Squares of differential operators for a quartic dispersion

(a) On the line, with p = −i d/dx, let H = p⁴ + (1/2)px²p + p² + (1/2)x². Enclose E₀, the infimum of ⟨H⟩.
(b) As in (a), with H = p⁴ + (1/2)px²p + 2p² + (1/2)x².
(c) As in (a), with H = p⁴ + (1/2)px²p + 4p² + (1/2)x².

Bounds are rounded outwards (lower ones down, upper ones up). Gaps and percentages come from the rounded numbers as printed.

(a) H is real, so take ψ real. Products are reduced by parts: ∫fψψ′ = −½∫f′ψ², ∫fψ′ψ″ = −½∫f′ψ′² and ∫fψψ″ = ∫(½f″ψ² − fψ′²).

The squares
  ‖ψ″ + (5/16)ψ‖² = ⟨p⁴ − (5/8)p² + 25/256⟩
  (1/2)‖xψ′‖² = ⟨(1/2)px²p⟩
  (13/8)‖ψ′ + (7/13)xψ‖² = ⟨(13/8)p² + (49/104)x² − 7/8⟩
  (3/104)‖xψ‖² = ⟨(3/104)x²⟩
add up to ⟨H − 199/256⟩, so E₀ ≥ 199/256 > 0.777.

Mixing xψ′ into the squares does better:
  ‖ψ″ + (7/10)xψ′ + (17/30)ψ‖² = ⟨p⁴ + (49/100)px²p − (11/6)p² − 17/225⟩
  (1/100)‖xψ′ + (1/3)ψ‖² = ⟨(1/100)px²p − 1/450⟩
  (17/6)‖ψ′ + (7/17)xψ‖² = ⟨(17/6)p² + (49/102)x² − 7/6⟩
  (1/51)‖xψ‖² = ⟨(1/51)x²⟩
These add up to ⟨H − 56/45⟩, so E₀ ≥ 56/45 > 1.244.

The state e^(−x²/4) has ⟨p⁴⟩ = 3/16, ⟨px²p⟩ = 3/4, ⟨p²⟩ = 1/4 and ⟨x²⟩ = 1, so E₀ ≤ 3/16 + 3/8 + 1/4 + 1/2 = 21/16 < 1.313.

So 1.244 ≤ E₀ ≤ 1.313, a gap of 6.6% of the height above the least value of H's Weyl symbol (1.05). Numerically (uncertified) E₀ ≈ 1.2993. On the same scale the lower bounds 0.777 and 1.244 miss it by 50% and 5.3%, and the upper by 1.3%.

(b) The squares
  ‖ψ″ + (5/16)ψ‖² = ⟨p⁴ − (5/8)p² + 25/256⟩
  (1/2)‖xψ′‖² = ⟨(1/2)px²p⟩
  (21/8)‖ψ′ + (3/7)xψ‖² = ⟨(21/8)p² + (27/56)x² − 9/8⟩
  (1/56)‖xψ‖² = ⟨(1/56)x²⟩
add up to ⟨H − 263/256⟩, so E₀ ≥ 263/256 > 1.027.

Mixing xψ′ into the squares does better:
  ‖ψ″ + (11/16)xψ′ + (9/16)ψ‖² = ⟨p⁴ + (121/256)px²p − (29/16)p² − 9/128⟩
  (7/256)‖xψ′ − (3/7)ψ‖² = ⟨(7/256)px²p + 15/896⟩
  (61/16)‖ψ′ + (22/61)xψ‖² = ⟨(61/16)p² + (121/244)x² − 11/8⟩
  (1/244)‖xψ‖² = ⟨(1/244)x²⟩
These add up to ⟨H − 10/7⟩, so E₀ ≥ 10/7 > 1.428.

The state e^(−x²/5) has ⟨p⁴⟩ = 3/25, ⟨px²p⟩ = 3/4, ⟨p²⟩ = 1/5 and ⟨x²⟩ = 5/4, so E₀ ≤ 3/25 + 3/8 + 2/5 + 5/8 = 38/25 = 1.52.

So 1.428 ≤ E₀ ≤ 1.520, a gap of 7.3% of the height above the least value of H's Weyl symbol (1.26). Numerically (uncertified) E₀ ≈ 1.5095. On the same scale the lower bounds 1.027 and 1.428 miss it by 38% and 6.5%, and the upper by 0.83%.

(c) The squares
  ‖ψ″ + (1/4)ψ‖² = ⟨p⁴ − (1/2)p² + 1/16⟩
  (1/2)‖xψ′‖² = ⟨(1/2)px²p⟩
  (9/2)‖ψ′ + (1/3)xψ‖² = ⟨(9/2)p² + (1/2)x² − 3/2⟩
add up to ⟨H − 23/16⟩, so E₀ ≥ 23/16 > 1.437.

Mixing xψ′ into the squares does better:
  ‖ψ″ + (2/3)xψ′ + (1/2)ψ‖² = ⟨p⁴ + (4/9)px²p − (5/3)p² − 1/12⟩
  (1/18)‖xψ′‖² = ⟨(1/18)px²p⟩
  (17/3)‖ψ′ + (5/17)xψ‖² = ⟨(17/3)p² + (25/51)x² − 5/3⟩
  (1/102)‖xψ‖² = ⟨(1/102)x²⟩
These add up to ⟨H − 7/4⟩, so E₀ ≥ 7/4 = 1.75.

The state e^(−x²/6) has ⟨p⁴⟩ = 1/12, ⟨px²p⟩ = 3/4, ⟨p²⟩ = 1/6 and ⟨x²⟩ = 3/2, so E₀ ≤ 1/12 + 3/8 + 2/3 + 3/4 = 15/8 = 1.875.

So 1.750 ≤ E₀ ≤ 1.875, a gap of 7.8% of the height above the least value of H's Weyl symbol (1.61). Numerically (uncertified) E₀ ≈ 1.8603. On the same scale the lower bounds 1.437 and 1.750 miss it by 26% and 6.9%, and the upper by 0.91%.